Free energy of the Ising antiferromagnet in a field on a two-dimensional net with coordination 5 and 6

The infinite net has sites A, B and C in each cell (x,y). The bonds are A–B, A–B(−1,0), A–C, A–C(0,−1), A–C(−1,−1), B–C, B–C(1,0), B–C(0,−1) and their translates, where a bare letter means cell 0. Each site has a spin + or −, and δᵢⱼ is 1 for equal spins and 0 otherwise, while uᵢ is 1 for + and 0 for −. The Boltzmann weight has a factor (3/5)^δᵢⱼ for each bond and (4/3)^uᵢ for each site. Up to a shift of the energy's zero, that is H = −ΣJσᵢσⱼ − hΣσᵢ with βJ = −0.255 and βh = 0.144. Z sums these weights on a box of N sites with free boundaries. Bound p = lim (ln Z)/N, which is −βf per site.

Bounds are rounded outwards (lower ones down, upper ones up). Gaps and percentages come from the printed numbers.

Give the states +, − independent probabilities (5/9, 4/9) on A and B; (1/2, 1/2) on C. By Gibbs–Bogoliubov, p is at least any state's entropy plus its mean log weight, here 0.6890 + 1.3374 ln(3/5) + (29/54) ln(4/3), so p ≥ 0.1603.

Order the sites by y, then x, then letter, and write the weight as a product of one factor W per site, which depends on that site and on a few earlier ones, its shield. Summing over the last site turns its W into a number R(shield), and so on backwards, so each site multiplies Z by between min R and max R. Moving a positive factor from some sites in one W to their translates in another leaves p unchanged, and can make R more even. Each site is numbered 0, and its shield 1, 2, … is the first k of its list, but always includes those before the semicolon, with which it interacts.
A: B(−1,0), C(0,−1), C(−1,−1); C(1,−1), C(−1,0), C(2,−1), C(−2,0), C(3,−1), C(−3,0), C(4,−1)
B: A, C(0,−1); C(1,−1), B(−1,0), C(−1,0), C(2,−1), C(−2,0), C(3,−1), C(−3,0), C(4,−1)
C: B, A, B(−1,0); C(−1,0), C(1,−1), C(−2,0), C(0,−1), C(2,−1), C(−3,0), C(3,−1)

With nothing moved, only the sites that interact with site 0 matter.
A: W = (3/5)^(δ₀₁ + δ₀₂ + δ₀₃) · (4/3)^u₀, so R(+++) = 36/125 + 1 = 161/125, R(++−) = R(+−+) = R(−++) = 12/25 + 3/5 = 27/25, R(+−−) = R(−+−) = R(−−+) = 4/5 + 9/25 = 29/25, R(−−−) = 4/3 + 27/125 = 581/375.
B: W = (3/5)^(δ₀₁ + δ₀₂) · (4/3)^u₀, so R(++) = 12/25 + 1 = 37/25, R(+−) = R(−+) = 4/5 + 3/5 = 7/5, R(−−) = 4/3 + 9/25 = 127/75.
C: W = (3/5)^(δ₀₁ + δ₀₂ + δ₀₃) · (4/3)^u₀, so R(+++) = 36/125 + 1 = 161/125, R(++−) = R(+−+) = R(−++) = 12/25 + 3/5 = 27/25, R(+−−) = R(−+−) = R(−−+) = 4/5 + 9/25 = 29/25, R(−−−) = 4/3 + 27/125 = 581/375.
Hence 27/25 × 7/5 × 27/25 ≤ e^(3p) ≤ 581/375 × 127/75 × 581/375, and 0.163 ≤ p ≤ 0.468.

At k = 2, move factors from 1,2 of B to 0,2 of A; 2,3 of C to 0,1 of A; 1,2 of C to 0,1 of B; 2 of A to 0 of C; 3 of A to 0 of C; 1 of B to 0 of A and 2 of B to 0 of C.
A: W = (3/5)^(δ₀₁ + δ₀₂ + δ₀₃) · (4/3)^u₀ · (11/10)^δ₀₂ · (8/7)^δ₀₁ · (14/13)^u₂ · (15/14)^u₃ · (17/18)^u₀, so R(+++) = 0.3945 + 1.1538 ≈ 1.548, R(++−) = 1.260, R(+−+) = 1.262, R(+−−) = 0.863 + 0.396 = 1.259, R(−++) = 1.367, R(−+−) = 1.338, R(−−+) = 1.294, R(−−−) = 1.531.
B: W = (3/5)^(δ₀₁ + δ₀₂) · (4/3)^u₀ · (10/11)^δ₁₂ · (8/7)^δ₀₁ · (18/17)^u₁ · (14/13)^u₂, so R(++) = 0.5687 + 1.0366 ≈ 1.605, R(+−) = 0.968 + 0.635 = 1.603, R(−+) = 0.862 + 0.738 = 1.600, R(−−) = 1.212 + 0.374 = 1.586.
C: W = (3/5)^(δ₀₁ + δ₀₂ + δ₀₃) · (4/3)^u₀ · (7/8)^(δ₁₂ + δ₂₃) · (13/14)^(2u₀) · (14/15)^u₀, so R(+++) = 0.1775 + 0.7656 = 0.9431, R(++−) = R(−++) = 0.3380 + 0.5250 = 0.8630, R(+−+) = 0.3863 + 0.6000 = 0.9863, R(+−−) = R(−−+) = 0.5633 + 0.3150 = 0.8783, R(−+−) = 0.644 + 0.360 = 1.004, R(−−−) = 0.8215 + 0.1654 = 0.9869.
Hence, rounding outwards, 1.259 × 1.586 × 0.8630 ≤ e^(3p) ≤ 1.549 × 1.606 × 1.004, and 0.181 ≤ p ≤ 0.306.

Next, arbitrary moved factors are optimized for each side separately, the lower one by a local search. The upper bound is then the Markov entropy decomposition, which replaces the entropy per site by that of a site given its shield. Gaps are relative to Δ = p − 0.1559, the gain over uniformly random states, which is 0.0738 at the midpoint of the best bounds.
k | shield states | p ≥ | p ≤ | gap/Δ | time
2 | 20 | 0.201 | 0.263 | 84% | 0.2 s
3 | 24 | 0.202 | 0.263 | 83% | 0.2 s
4 | 48 | 0.2259 | 0.2337 | 11% | 0.2 s
5 | 96 | 0.2287 | 0.2308 | 2.8% | 0.3 s
6 | 192 | 0.2291 | 0.2304 | 1.8% | 0.3 s
7 | 384 | 0.22969 | 0.22981 | 0.16% | 0.7 s
8 | 768 | 0.229733 | 0.229766 | 0.045% | 2 s
9 | 1,536 | 0.229741 | 0.229759 | 0.024% | 7 s
10 | 3,072 | 0.2297482 | 0.2297510 | 0.0038% | 35 s

Adding C(−2,0) for A, C(−2,0) for B and C(0,−1) for C at k = 7 divides the gap by 11, while adding C(1,−1) for B at k = 3 removes 1.6% of it. The Bethe approximation, 0.2457, lies 22% of Δ above the best upper bound. At k = 7, the upper bound is 0.468 with nothing moved, 0.3793 with one-site factors, 0.23110 with pairs, 0.23014 with triples and 0.22981 with four-site factors, as with all factors.

The local distribution that attains the k = 10 upper bound has, uncertified, ⟨δᵢⱼ⟩ = 0.409 and ⟨uᵢ⟩ = 0.528, against 0.502 and 0.537 in the product state. With the weight (4/3)^(uᵢ) changed to w^(uᵢ), w = 800/603 gives p ≤ 0.2271191 and w = 67/50 gives p ≤ 0.2323852. As p is convex in ln w, with slope ⟨uᵢ⟩, chords to p ≥ 0.2297482 prove 0.5271 ≤ ⟨uᵢ⟩ ≤ 0.5288, averaged over sites.